Quantum Max Cut on a ring of 15, with weights

On 15 qubits, hᵢⱼ = (1 − SWAPᵢⱼ)/2 projects on a singlet. Bound the top eigenvalue λ of Σ w hᵢⱼ over the 15 edges:
w = 3 on 6–7, 7–8
w = 2 on 1–2, 2–3, 11–12, 12–13
w = 1 on 1–15, 3–4, 4–5, 5–6, 8–9, 9–10, 10–11, 13–14, 14–15

Bounds are rounded outwards (lower ones down, upper ones up). Percentages come from the printed bounds, and the share of λ that the matching achieves is rounded down.

Any state's score bounds λ from below. A maximum cut, {1,3,5,7,9,11,13,15} | {2,4,6,8,10,12,14}, misses 1–15, and scores 22/2 as a product state. Singlets on the matching 1–15, 2–3, 4–5, 7–8, 9–10, 11–12, 13–14 leave 1/4 on the other edges, and score 11 + 12/4 = 14.

From above, a star of d edges has Σh ≤ (d+1)/2, so the positive parts of 2⟨h⟩ − 1 form a fractional matching. Its dual, yᵢ + yⱼ ≥ w with y = 5/2 on {7}, 3/2 on {2,12} and 1/2 on {1,3,4,5,6,8,9,10,11,13,14,15}, gives λ ≤ (23 + 11.5)/2 = 17.25.

Squares of Hermitian operators are nonnegative, and expand by h² = h and {hᵢⱼ, hᵢₖ} = (hᵢⱼ + hᵢₖ − hⱼₖ)/2. Images are under (1 13)(2 12)(3 11)(4 10)(5 9)(6 8)(14 15).
  (3 − 2(h₁,₂ + h₁,₁₅))² = 9 − 6(h₁,₂ + h₁,₁₅) − 2h₂,₁₅, weight 1, 2 images
  (3 − 2(h₁,₂ + h₂,₃))² = 9 − 6(h₁,₂ + h₂,₃) − 2h₁,₃, weight 3, 2 images
  (3 − 2(h₂,₃ + h₃,₄))² = 9 − 6(h₂,₃ + h₃,₄) − 2h₂,₄, weight 1, 2 images
  (3 − 2(h₃,₄ + h₄,₅))² = 9 − 6(h₃,₄ + h₄,₅) − 2h₃,₅, weight 1, 2 images
  (3 − 2(h₄,₅ + h₅,₆))² = 9 − 6(h₄,₅ + h₅,₆) − 2h₄,₆, weight 1, 2 images
  (3 − 2(h₅,₆ + h₆,₇))² = 9 − 6(h₅,₆ + h₆,₇) − 2h₅,₇, weight 1, 2 images
  (3 − 2(h₆,₇ + h₇,₈))² = 9 − 6(h₆,₇ + h₇,₈) − 2h₆,₈, weight 5
  (3 − 2(h₁,₁₅ + h₁₄,₁₅))² = 9 − 6(h₁,₁₅ + h₁₄,₁₅) − 2h₁,₁₄, weight 1, 2 images
The weighted sum is ≥ 0, with constant 2×9 + 2×3×9 + 2×9 + 2×9 + 2×9 + 2×9 + 5×9 + 2×9 = 207. Dropping non-edges, each coefficient of −h should reach 12w:
  1–2, 12–13: 6 + 3×6 = 24
  1–15, 13–14: 2×6 = 12
  2–3, 11–12: 3×6 + 6 = 24
  3–4, 10–11: 2×6 = 12
  4–5, 9–10: 2×6 = 12
  5–6, 8–9: 2×6 = 12
  6–7, 7–8: 6 + 5×6 = 36
  14–15: 2×6 = 12
So λ ≤ 207/12 = 17.25.

Diagonalization certifies 16.0427 ≤ λ ≤ 16.0428. Measured from the lower end, the stars are 7.5% off and these squares 7.5%. At level k of a hierarchy, a semidefinite program finds the best sum of squares of degree-k polynomials in Paulis or swaps:
  Pauli level 1 (56 moments): λ ≤ 22.6844, 41% off
  swap level 1 (2135 moments, 3 s): λ ≤ 16.4372, 2.5% off
  Pauli level 2 (2135 moments, 5 s): λ ≤ 16.2018, 0.99% off

Uncertified ⟨h⟩ at swap level 1 (in brackets, the top eigenstate), for one edge of each symmetry class: 0.73 (0.65) on 1–2, 0.67 (0.74) on 1–15, 0.73 (0.80) on 2–3, 0.66 (0.49) on 3–4, 0.76 (0.83) on 4–5, 0.64 (0.53) on 5–6, 0.74 (0.74) on 6–7, 0.75 (0.59) on 14–15. The relaxation puts 31.795 on the 105 pairs within {1…15}, where a total spin ≥ 1/2 allows (15 − 1)(15 + 3)/8 = 31.5. That constraint alone gives 16.4166, closing 5% of the gap.

By the printed squares alone, the matching achieves 14/17.25 ≥ 81.1% of λ. With an integral matching the star formula would read (23 + 11)/2 = 17, which the squares miss but diagonalization confirms.